The lowest energy per electron in the pair-hopping model on a two-dimensional net with 14-rings and five sites per cell

Spin-½ electrons move on an infinite two-dimensional lattice with sites A, B, C, D and E in each cell. Each cell's bonds, with the far end's cell offset in brackets, are of four types:
  α: A–C, A–C(0,1)
  β: B–D, D–E
  γ: C–D
  δ: E–B(1,1)
Coordination numbers are 2 for A, B and E, and 3 for C and D.

  H = Σ_bonds [−t T_ij − W P_ij],

with T_ij = Σ_σ (c†_iσ c_jσ + h.c.), n_i = n_i↑ + n_i↓ and P_ij = c†_i↑ c†_i↓ c_j↓ c_j↑ + h.c. Here t = 1 and W = 2. What is the least x = x_c for which H + xN ≥ 0 at every electron number N? Then −x_c is the infimum of the energy per electron.

Bounds are rounded outwards (lower ones down, upper ones up), and Lanczos's values of Δ up. Percentages come from the printed bounds.

A lower bound on x_c. A pair of energy Δ shows that x_c ≥ −Δ/2. At wave vector k the one-electron levels solve ε⁵ − (6 + 2 cos k₂)ε³ + (2 cos(k₁ + k₂))ε² + (7 + 6 cos k₂)ε − 2 cos k₁ − 4 cos(k₁ + k₂) − 2 cos(k₁ + 2k₂) = 0. Apply 2 c†_A↑ c†_A↓ + c†_B↑ c†_B↓ + 2 c†_C↑ c†_C↓ + 2 c†_D↑ c†_D↓ + c†_E↑ c†_E↓, summed over the cells R with phase exp(ik·R) at k = (0, 0), to the empty lattice. Lanczos's recursion from this state has the diagonal elements −34/7, 312/1883, ≈0.10650, ≈−0.010319, ≈−0.016419 and squared couplings 538/49, ≈6.6892, ≈6.1298, ≈5.8452. Numbers marked ≈ are rounded from exact fractions, which the later steps use. Two vectors give Δ ≤ −6.5034, and further ones −6.7172, −6.7522 and −6.7583.
A larger basis has every configuration, up to translation, that H reaches in a few steps from a pair within one site. With 149 of them, the lowest Δ is about −6.760 at k = (0, 0), −6.108 at (0, π/2), −5.219 at (0, π), −6.259 at (2π/3, −2π/3), −5.726 at (2π/3, 2π/3), −6.483 at (π, 0) and −6.172 at (π, π). At k = (0, 0) the proved bounds are:
steps | configurations | x_c is at least
1 | 17 | 3.2622
2 | 35 | 3.3611
3 | 61 | 3.3767
4 | 97 | 3.3793
6 | 225 | 3.3798
9 | 549 | 3.3799
Going on to 847 configurations adds nothing at this precision.
One electron at k = (0, 0) has energy at most −2.4860, so x_c ≥ 2.486, which is no better.

An upper bound. Spread the terms of one cell of H + xN over equivalent places in a cluster operator h, or in several (I, II, …). The whole is then a positive sum of symmetric copies of these, so if the empty state is lowest in each, it is an exact ground state. The table has the least x for which this was proved, with each type of term's total shared equally and with the shares optimized. In equal sharing, each of several clusters counts once for every symmetric copy that it has per cell. The equivalent sites are B ~ E. Sites are named by position, so B10 is site B of cell (1,0).
row | sites | bonds | equal weights | optimized | excess over 3.3799 | seconds
(a) | C00 D00; E00 B11; B00 D00; A00 C00 | 1γ; 1δ; 1β; 1α | 4.855 | 4.009 | 19% | 0.1
(b) | B00 C00 D00; A00 C00 D00; D00 E00 B11 | 1β 1γ; 1α 1γ; 1β 1δ | 4.818 | 3.780 | 12% | 0.2
(c) | D00 E00 B11; A00 C00 D00 | 1β 1δ; 1α 1γ | 4.727 | 3.790 | 12% | 0.1
(d) | A00 B00 C00 D00; C00 D00 E00 B11 | 1α 1β 1γ; 1β 1γ 1δ | 4.241 | 3.705 | 9.6% | 0.2
(e) | C00 D00 E00 B11; A00 A01 C01 D01 | 1β 1γ 1δ; 2α 1γ | 5.486 | 3.635 | 7.5% | 0.2
(f) | A00 C00 D00 E00 B11 | 1α 1β 1γ 1δ | 3.949 | 3.694 | 9.3% | 0.1
(g) | A00 A01 C01 D01 E01 B12 | 2α 1β 1γ 1δ | 3.886 | 3.578 | 5.9% | 0.3
(h) | A00 A01 B01 C01 D01 E01 B12 | 2α 2β 1γ 1δ | 3.623 | 3.536 | 4.6% | 0.9
(i) | E00 A10 A11 B11 C11 D11 E11 B22 | 2α 2β 1γ 2δ | 3.756 | 3.527 | 4.4% | 4

Row (a), with sites numbered from 1 as listed, has bonds γ 12 in I, δ 12 in II, β 12 in III and α 12 in IV. At x = 4.01, take
  h on I = −T_12 − 2 P_12 + 1.41 n_1 + 1.854 n_2.
  h on II = −T_12 − 2 P_12 + 3.237(n_1 + n_2)/2.
  h on III = −2 T_12 − 4 P_12 + 4.783 n_1 + 2.156 n_2.
  h on IV = −2 T_12 − 4 P_12 + 4.01 n_1 + 2.6 n_2.
With 1, 2, … electrons the lowest levels are all positive: about 0.61, 0.0008, 3.87, 6.53 on I; 0.62, 0.0009, 3.86, 6.47 on II; 1.08, 0.002, 8.02, 13.88 on III; 1.18, 0.001, 7.79, 13.22 on IV. So x_c ≤ 4.01. The table's 4.009 has a separate certificate, not shown, with less rounded coefficients.

Row (b) has bonds β 13, γ 23 in I, α 12, γ 23 in II and β 12, δ 23 in III. At x = 3.79, take
  h on I = −1.021 T_13 − 0.178 T_23 − 2.458 P_13 + 0.075 P_23 + 2.55 n_1 + 0.04 n_2 + 1.315 n_3.
  h on II = −2 T_12 − 0.822 T_23 − 4 P_12 − 2.075 P_23 + 3.79 n_1 + 3.75 n_2 + 1.609 n_3.
  h on III = −0.979 T_12 − T_23 − 1.542 P_12 − 2 P_23 + 3.636 n_2 + 1.394 n_3 + 0.866 n_1.
The levels are all positive: about 0.005, 0.009, 0.08, 0.14, 4.68, 7.81 on I; 1.06, 0.01, 2.44, 4.01, 12.45, 18.30 on II; 0.43, 0.01, 1.36, 2.20, 7.53, 11.79 on III. So x_c ≤ 3.79. The table's 3.780 has a separate certificate.

Row (e) has bonds β 23, γ 12, δ 34 in I and α 13 23, γ 34 in II. At x = 3.64, take
  h on I = −2 T_23 − 0.268 T_12 − T_34 − 4 P_23 + 0.114 P_12 − 2 P_34 + 6.005 n_3 + 1.275 n_4 + 0.053 n_1 + 2.23 n_2.
  h on II = −2(T_13 + T_23)/2 − 0.732 T_34 − 4(P_13 + P_23)/2 − 2.114 P_34 + 3.64(n_1 + n_2)/2 + 3.587 n_3 + 1.41 n_4.
The levels are all positive: about 0.004, 0.009, 0.08, 0.16, 1.91, 3.05, 12.11, 19.13 on I; 0.79, 0.003, 1.87, 2.81, 5.11, 6.60, 12.77, 17.27 on II. So x_c ≤ 3.64. The table's 3.635 has a separate certificate.

Row (g) has bonds α 13 23, β 45, γ 34, δ 56. At x = 3.58, take
  h = −2(T_13 + T_23)/2 − 2 T_45 − T_34 − T_56 − 4(P_13 + P_23)/2 − 4 P_45 − 2 P_34 − 2 P_56 + 3.58(n_1 + n_2)/2 + 5.943 n_5 + 1.217 n_6 + 3.58 n_3 + 3.58 n_4.
The levels are all positive: about 0.80, 0.004, 1.06, 1.16, 3.24, 4.50, 7.06, 8.52, 14.46, 18.84, 28.52, 35.80. So x_c ≤ 3.58. The table's 3.578 has a separate certificate.

Row (i) is best, and equal weights reach only 3.623. Result: 3.3799 ≤ x_c ≤ 3.527. So no larger complex can lie more than 0.1471 per electron below the best of the trial states. The upper bound comes from row (i), by a separate certificate that is not shown.